Moment hierarchy for the spin-1/2 anisotropic XY model on the trellis lattice, J = (1, 1, 1), η = 0.5

Spins 1/2 with Pauli matrices X, Y, Z sit on the infinite trellis lattice (3³.4²). Its 2D cell has two sites (A1, A2), and A1(1,0) is A1 shifted by (1,0) cells. Each cell's five bonds form three symmetry classes:
class 1, J₁ = 1: A1–A1(1,0), A2–A2(1,0) (making chains)
class 2, J₂ = 1: A1–A2, A1–A2(1,0) (making chains)
class 3, J₃ = 1: A1–A2(0,1) (making dimers)
H = Σ J (XᵢXⱼ + η YᵢYⱼ) counts each bond once, with η = 0.5. Bound the ground-state energy per site, e.

Bounds and proved ranges are rounded outwards (lower ends down, upper ends up). Gaps and percentages come from the printed numbers.

Let x₁, x₂, x₃ be the means of ⟨XX⟩ over each class and y₁, y₂, y₃ those of ⟨YY⟩ over each class. Then e = x₁ + x₂ + 0.5 x₃ + 0.5 y₁ + 0.5 y₂ + 0.25 y₃. One bond splits into blocks with ZZ = −1 and 1, with levels −1.5, 1.5, −0.5, 0.5. Term by term, e ≥ −(5/2) × 1.5 = −3.7500.

Any state bounds e from above. These repeat a unit along the given cell vectors, perhaps with commuting or disjoint gates on top, so that interval arithmetic can evaluate them on the infinite lattice.
optimized unit | repeated by | e ≤
four unentangled spins | (2,0) (1,−1) | −1.5 + 10⁻⁶
four spins with 10 commuting gates exp(−iθSᶻSᶻ), one a bond, in local axes | (2,0) (1,−1) | −1.5619
one 16-site cluster | (4,0) (1,−2) | −1.5477
one 16-site cluster joined by three 4-site gates | (4,0) (2,−2) | −1.5618

The matrix ⟨P†Q⟩ over any list of operators is positive semidefinite in every state. A ground state averaged over symmetries keeps its energy, so entries can be equated under translations and 4 point operations, and many vanish or coincide by spin symmetries and time reversal. Optimizing over the remaining entries, or moments, is a semidefinite program, whose dual certificate is verified in interval arithmetic. The list is centred on A1, with 1 included, and reach is the sum of an operator's sites' distances from the centre, in bonds. For example, with A1, A1(1,0), A2, A2(0,1) as sites 0 to 3, the matrix's real part includes
P \ Q | X₀ | X₁ | X₂ | iZ₀Y₂ | iZ₀Y₃
X₀ | 1 | x₁ | x₂ | y₂ | y₃
X₁ | x₁ | 1 | ⟨X₁X₂⟩ | 0 | 0
X₂ | x₂ | ⟨X₁X₂⟩ | 1 | −⟨Z₀Z₂⟩ | 0
iZ₀Y₂ | y₂ | 0 | −⟨Z₀Z₂⟩ | 1 | ⟨Y₂Y₃⟩
iZ₀Y₃ | y₃ | 0 | 0 | ⟨Y₂Y₃⟩ | 1

rung | operators added (how many) | moments | e ≥ | relative gap to −1.5619 | seconds
1 | X, Y, Z to reach 1 (18); H's own bond strings to reach 1 (10) | 21 | −1.8545 | 19% | <0.1
2 | X, Y, Z to reach 2 (48); H's own bond strings to reach 3 (44) | 230 | −1.7502 | 12% | <0.1
3 | other Pauli strings on bonds to reach 2 (56) | 354 | −1.6405 | 5.0% | 0.1
4 | products of spins two steps apart to reach 2 (153) | 1275 | −1.6077 | 2.9% | 0.9
5 | three-spin products to reach 2 (270) | 1275 | −1.5904 | 1.8% | 1
6 | X, Y, Z to reach 3 (93); H's own bond strings to reach 6 (122); other Pauli strings on bonds to reach 4 (196); products of spins two steps apart to reach 3 (261) | 6259 | −1.5790 | 1.1% | 54
Three-spin products live on connected triples.

Starting from rung 5's −1.5904, each group of operators is either dropped or extended by one shell, and the extensions' gains were used to choose rung 6:
operators | e ≥ if dropped | next reach (how many) | moments | e ≥ if extended
X, Y, Z | −1.5904 | 3 (93) | 2425 | −1.5879
H's own bond strings | −1.5949 | 4 (56) | 1498 | −1.5877
other Pauli strings on bonds | −1.5913 | 3 (154) | 2301 | −1.5834
products of spins two steps apart | −1.5979 | 3 (261) | 2321 | −1.5855
three-spin products | −1.6077 | not run | – | –
Dropping three-spin products costs most, 0.0173 or 61% of that rung's gap. Of the extensions that were run, that of other Pauli strings on bonds gains most, 0.007 or 25% of that rung's gap. Adding other Pauli strings on bonds gained 0.1097 at first, but only 0.0009 of that is lost by dropping them now.

Rung 6 raises the −3.7500 found by hand to −1.5790, with a separate certificate that isn't printed. So −1.5790 ≤ e ≤ −1.5619, which is 0.0619 to 0.0790 below the unentangled state's −1.5. Diagonalizing 16 sites with periods (4,0) (1,−2) gives an uncertified −1.5697. Minimizing and maximizing a mean under rung 5 and e ≤ −1.5619 bounds it too.
symmetry-averaged mean | rung 6, uncertified | best trial state | proved range
x₁ | −0.913 | −0.961 | −0.984 to −0.696
x₂ | −0.020 | −0.004 | −0.122 to 0.013
x₃ | −0.932 | −0.963 | not run
y₁ | −0.172 | −0.107 | not run
y₂ | −0.081 | −0.066 | not run
y₃ | −0.211 | −0.118 | −0.500 to −0.013
XX on A1–A2(1,1) (2 steps) | 0.893 | not run | 0.648 to 0.978
XX on A1–A2(−1,0) (2 steps) | 0.033 | not run | −0.047 to 0.322
XX on A1–A2(2,1) (3 steps) | −0.883 | not run | −0.988 to −0.470
XX on A1–A1(1,1) (3 steps) | −0.033 | not run | not run
XX on A1–A1(2,1) (4 steps) | 0.053 | not run | not run

At other values of η, rung 5 and a state with commuting gates, its repeating unit and angles chosen afresh for each row, give these bounds, beside some of the rung's uncertified means:
η | e ≥ | e ≤ | relative gap | y₁ | y₂ | y₃ | XX on A1–A2(1,1)
−0.1 | −1.5032 | −1.5028 | 0.027% | 0.03 | 0.02 | 0.03 | 1.00
0.1 | −1.5031 | −1.5027 | 0.027% | −0.03 | −0.02 | −0.03 | 1.00
0.3 | −1.5292 | −1.5235 | 0.37% | −0.10 | −0.05 | −0.11 | 0.96
0.7 | −1.7003 | −1.6150 | 5.3% | −0.35 | −0.12 | −0.44 | 0.68
0.9 | −1.8595 | −1.6624 | 12% | −0.47 | −0.13 | −0.60 | 0.50
1.3 | −2.2757 | −2.1271 | 7.0% | −0.68 | −0.10 | −0.77 | 0.28